Proving the ground-state spin of a dimer of face-sharing t₂g ions with 10 electrons as Hund's coupling varies

The cluster has six orbitals and 10 electrons, with model parameters in eV:
- ions A and B: orbitals a, e and e′ at ε = 0, with e and e′ raised by 0.5; U = 4, J = 0.8
Each atom has Σ εᵢnᵢ + U Σ nᵢ↑nᵢ↓, plus Kanamori's (U − 5J/2)nᵢnⱼ − 2J Sᵢ·Sⱼ + J(c†ᵢ↑c†ᵢ↓cⱼ↓cⱼ↑ + h.c.) for each pair of its orbitals. The hopping −t Σσ (c†ᵢσ cⱼσ + h.c.) has t = 1.4 for A(a)–B(a); t = −0.35 for A(e)–B(e) and A(e′)–B(e′).

Let H(λ) be this Hamiltonian with J multiplied by λ. E(S) is the finite model's lowest energy with 10 electrons and total spin S. Which spin is lowest at each point of 0.4 ≤ λ ≤ 1?

Lower bounds are rounded down, intervals where the spin is proved are rounded inwards, and those that contain a crossing outwards. Percentages come from the printed intervals.

Values on a grid prove nothing in between, but each E is a minimum of functions linear in λ, and so is concave. It therefore lies above the chord through any two lower bounds, between their points, and below the straight line ⟨H(λ)⟩ of any one trial state, whose slope is that state's energy of the J terms per unit λ. The lower bounds below come from verified Cholesky factorizations (the numbers of multiplets are 21 for S = 0 and 15 for S = 1; 0.04 s in all), and the lines from the lowest state at each point, rounded upwards.

λ | E(0) ≥ | line above E(0) | E(1) ≥ | line above E(1)
0.4 | 69.7473 | 82.5697 − 32.0556λ | 69.9020 | 82.8673 − 32.413λ
0.75 | 58.5211 | 82.5908 − 32.0928λ | 58.5329 | 82.9541 − 32.5613λ
0.775 | 57.7187 | 82.5926 − 32.0951λ | 57.7188 | 82.9637 − 32.574λ
1 | 50.4950 | 82.6102 − 32.115λ | 50.3758 | 83.077 − 32.701λ

The lines above E(0) from λ = 0.4 and 0.75 meet at λ ≈ 0.567204, at a height of 64.3876. The rival chord, under E(1), is at 64.4707 there and clears both ends too, so S = 0 on that whole interval. Between λ = 1 and 0.775, the chord under E(0) minus the line 83.077 − 32.701λ above E(1) goes from 0.1190 to −0.015025, which gives S = 1 from 1 down to 0.801. The points were chosen one at a time, each near the middle of a long stretch that was still open. Using every interval's chords and the lines from its two ends, they decide this much:

point added | proved | share of the range left open
0.4 and 1 | S = 0 on (0.4, 0.721); S = 1 on (0.807, 1) | 14%
0.75 | S = 0 on (0.4, 0.7718); S = 1 on (0.7764, 1) | 0.77%
0.775 | S = 0 on (0.4, 0.77483); S = 1 on (0.77533, 1) | 0.083%

The singlet and the triplet cross somewhere in 0.77483 ≤ λ ≤ 0.77533. At λ = 0.775 their lines' slopes are −32.0951 and −32.574, so raising λ favours the triplet.